He₂³⁺ at a bond length of 4, lowest πu state: a short moment bootstrap, with its complete proof

An electron moves around two fixed nuclei on the z axis: A, of charge 2, at z = −2, and B, of charge 2, at z = 2. Its distances are a from A and b from B. E is the lowest level with angular momentum 1 about the z axis. In atomic units, without the constant Coulomb energy between A and B,
  H = −∇²/2 + V, with V = −2/a − 2/b.
A large variational calculation gives a computed E, which guides the searches but is not used in the proofs. The task is to bound E from both sides without a basis set, by a proof that can be checked by hand.

The configurations are |a − b| ≤ 4 ≤ a + b. Let c = (a² + b² − 16)/(2ab), the cosine of the angle between the directions to A and B. The lowest state is unique and has no nodes beyond those that its symmetry forces, so it is χ times a function of a and b that is symmetric in a and b, where χ = x + iy. As ∇²χ = 0, ∇²(χf) = χΔf, where Δf = ∇²f + 2∇χ·∇f/χ. Then
  |∇a|² = 1, |∇b|² = 1, ∇a·∇b = c, Δa = 4/a, Δb = 4/b.

Let ψ be the lowest state, ⟨X⟩ the mean of X with weight |ψ|², and g = ∇ ln(ψ/χ). For any function f, ⟨f(H − E)⟩ = 0, which after integrating by parts reads
  ⟨f|g|²/2 + f(V − E) − Δf/4⟩ = 0.
For any vector field Y, integrating by parts gives
  ⟨Y·g + div Y/2⟩ = 0,
where div includes the weight |χ|², so that div(h∇v) = ∇h·∇v + hΔv. Here Y and ∇f must stay bounded near the charges, have no jumps, and grow at most like a power, so that no boundary term is left. The bootstrap keeps a few of these identities, forgets that they come from a wave function, and allows any probability distribution of the configuration and of g that satisfies them. The bound is the lowest energy of any allowed distribution. An identity that this distribution already satisfies can't improve it alone. One that it violates may not either, if other distributions tie with it. To prove a bound, add the identities with multipliers, so that f and Y become sums. Completing the square in g gives
  ⟨f(V − E) − Δf/4 + div Y/2 − |Y|²/(2f)⟩ ≤ 0, provided that f ≥ 0.
So if the function in these brackets is nowhere negative with E₀ in place of E, then (E − E₀)⟨f⟩ ≥ 0, and E ≥ E₀. “Proved” means that this was verified rigorously for all configurations by Bernstein subdivision. Proved bounds are rounded outwards, the window comes from the printed bounds, and its percentage is rounded up. Limits are for ε → 0⁺, and a vanishing probability can still add to a mean that is large there. The distributions are rounded, so they meet even the kept identities only to within about 3% of their terms.

Each round scans a list of 10 simple identities for single additions, taking each f with its matching Y. It also looks for groups, by adding all the identities up to some degree and, if they gain, dropping the least useful in turn. It sets aside additions that gain too little, are numerically doubtful, or would make more than 8 identities in all. Of the rest it keeps the one with the largest estimate of ln(old gap/new gap)/(n + 1), even if another has a better bound. Here n is the number of identities added, and the gap is to the computed E. Any other additions shown are picked afterwards, and only if their bounds are worse and don't nearly tie. The tests on the distributions also come afterwards, and play no part in the choice.

Start with (1) and (2):
  (1) f = 1: ⟨|g|²⟩/2 − 2⟨1/a⟩ − 2⟨1/b⟩ − E = 0.
  (2) Y = ∇a + ∇b: ⟨∇a·g⟩ + ⟨∇b·g⟩ + 2⟨1/a⟩ + 2⟨1/b⟩ = 0.
With f = 1 and Y = ∇a + ∇b, E ≥ −2 is proved.
The allowed distribution with the lowest energy is about this one (computed), which no wave function has:
  probability 1 at a = 6, b = 2 (on the axis, on the side of B), with g = −∇a − ∇b
  probability 1.3ε at a = 4 + ε, b = ε (at B), with g = −∇a − ∇b

Round 1. Some of the candidate identities, tested on this distribution with E = −2:
  (3) f = a + b: ⟨(a + b)|g|²⟩/2 − ⟨1/a⟩ − ⟨1/b⟩ − 4 − 2⟨a/b⟩ − 2⟨b/a⟩ − E⟨a + b⟩ = 0.
    Here the left side is 16.0 − 0.2 − 1.8 − 4.0 − 16.4 − 0.7 + 16.0 ≈ 8.9.
  (4) Y = a∇a + b∇b: ⟨a∇a·g⟩ + ⟨b∇b·g⟩ + 5 = 0.
    Here the left side is −12.0 − 4.0 + 5.0 ≈ −11.0.
  (5) f = ab: ⟨ab|g|²⟩/2 − ⟨a/b⟩ − ⟨b/a⟩ − 2⟨a⟩ − 2⟨b⟩ − ⟨c⟩/2 − E⟨ab⟩ = 0.
    Here the left side is 24.0 − 8.2 − 0.3 − 12.0 − 4.0 − 0.5 + 24.0 ≈ 23.0.
  (6) Y = ab∇a + ab∇b: ⟨ab∇a·g⟩ + ⟨ab∇b·g⟩ + ⟨a(5 + c)⟩/2 + ⟨b(5 + c)⟩/2 = 0.
    Here the left side is −24.0 − 24.0 + 18.0 + 6.0 ≈ −24.0.
  (7) Y = a∇b + b∇a: ⟨b∇a·g⟩ + ⟨a∇b·g⟩ + 2⟨a/b⟩ + 2⟨b/a⟩ + ⟨c⟩ = 0.
    Here the left side is −4.0 − 12.0 + 16.4 + 0.7 + 1.0 ≈ 2.1.
Adding identities to those kept so far would give (computed):
  (5) and (6): no gain (meaning under about 1% of what is left to gain)
  (3), (4) and (7): E ≥ −1.06
Keep (3), (4) and (7). Leaving one of them out would give, for example (computed):
  (3) and (4) alone: E ≥ −1.37
With none left out, the optimum is near f = 1 + 0.145a + 0.145b and Y = (0.639 − 0.108a + 0.32b)∇a + (0.639 + 0.32a − 0.108b)∇b.
The search goes on, and adds identities in one more round. A short proof is then sought for each round in turn, from the last back, and this is the latest round that gives one. The best bound proved along the way, by Bernstein subdivision, is E ≥ −1.0439, with f = 1 − 0.128a − 0.128b + 0.022a² + 0.022b² and Y = (0.512 − 0.129a + 0.018b + 0.013a² + 0.012b²)∇a + (0.512 + 0.018a − 0.129b + 0.012a² + 0.013b²)∇b.

No short proof is found for E₀ = −1.064, so settle for E₀ = −1.07. Try larger and larger scales for the multipliers, rounding them to whole numbers one at a time and optimizing the rest again. The shortest proof found has f = 35 + 5a + 5b and Y = (23 − 4a + 11b)∇a + (23 + 11a − 4b)∇b. Then
  Δf = 20/a + 20/b
  div Y = 92/a + 92/b − 40 + 44a/b + 44b/a + 22c
  |Y|² = (23 − 4a + 11b)² + (23 + 11a − 4b)² + 2c(23 + 11a − 4b)(23 − 4a + 11b)
  U = f(V − E₀) − Δf/4 + div Y/2 = −29/a − 29/b − 2.55 + 12a/b + 12b/a + 5.35a + 5.35b + 11c
No term of f is negative, so it remains to show that 2fU ≥ |Y|². Multiply by D = 10ab, which is positive:
  2DU = −1760 − 580a − 580b + 350a² − 51ab + 350b² + 107a²b + 107ab²
  D|Y|² = −84640 − 25760a − 25760b + 12330a² − 11340ab + 12330b² + 1610a³ + 4830a²b + 4830ab² + 1610b³ − 440a⁴ + 2740a³b − 2640a²b² + 2740ab³ − 440b⁴
  N = D(2fU − |Y|²) = 23040 − 3340a − 3340b − 2980a² + 3755ab − 2980b² + 140a³ + 410a²b + 410ab² + 140b³ + 440a⁴ − 2205a³b + 3710a²b² − 2205ab³ + 440b⁴
Using the symmetry, put a = 2 + 2v + w and b = 2 − 2v + w, with 0 ≤ v ≤ 1 and w ≥ 0. Then
  N = 12540 + 3460w − 72940v² + 8715w² − 34160v²w + 2540w³ + 144000v⁴ − 8560v²w² + 180w⁴
Rounding each coefficient down gives N ≥ 10Q, where
  Q = 1250 + 346w − 7300v² + 871w² − 3420v²w + 254w³ + 14400v⁴ − 856v²w² + 18w⁴
    Its terms come closest to cancelling near v² = 0.36, w = 0.6, so try simple squares, including some that are small there, and choose among them by linear programming:
    = (855 + 254w + 169v²)(w − 2v²)² + 3(1 − 3v²)²(600 + w²)/2 + 68(2 − 5v²)² + 78(1 − 3v²)²(1 − v²) + 2w(1 − v⁴)(170 + 7w) + 6w + 6v² + w²/2 + 10v⁴ + 18w⁴ + 26v⁶ + v⁴w²/2
In the final forms, every term is a product of squares and of factors that are nonnegative in the allowed ranges, so N ≥ 0 everywhere, and E ≥ −1.07.

For an upper bound, try ψ = χP exp(−S), with S = α(a + b) and P a polynomial. With the parameters optimized (computed), a constant polynomial gives −1.0124.
For one more term in it, eight candidates are tried. The best, and a few of those that do clearly worse, would give:
  (a + b)²: −1.0126
  a⁴ + b⁴: −1.0360
  a³ + b³: −1.0355
  (a − b)²: −1.0374
Keep (a − b)².

Take S = 7(a + b)/11 and P = 12 + (a − b)². By the variational principle E ≤ ⟨WP² + |∇P|²/2⟩/⟨P²⟩, where ⟨X⟩ is now the mean of X with weight |χ|² exp(−2S). Here
  W = V + ΔS/2 − |∇S|²/2 = −8/(11a) − 8/(11b) − 49(1 + c)/121
  P² = 144 + 24a² − 48ab + 24b² + a⁴ − 4a³b + 6a²b² − 4ab³ + b⁴
  |∇P|²/2 = 4a² − 8ab + 4b² − 4a²c + 8abc − 4b²c
Put a = 2(λ + μ) and b = 2(λ − μ). The volume element times |χ|² is proportional to (1 − μ²)(λ² − 1)(λ² − μ²), with μ from −1 to 1 and λ from 1 to ∞. Every integrand is then a polynomial times exp(−kλ), and the integrals Aₙ of λⁿ exp(−kλ) obey Aₙ = A₀ + nAₙ₋₁/k.
With the exact means, ⟨P²⟩ ≈ 229.535 and ⟨WP² + |∇P|²/2⟩ ≈ −238.107, which proves E ≤ −1.0373.

Together, −1.07 ≤ E ≤ −1.0373, a window of 0.0327. The continuum for this symmetry starts at 0, so the state is bound, and the window is at most 3.2% of its binding energy.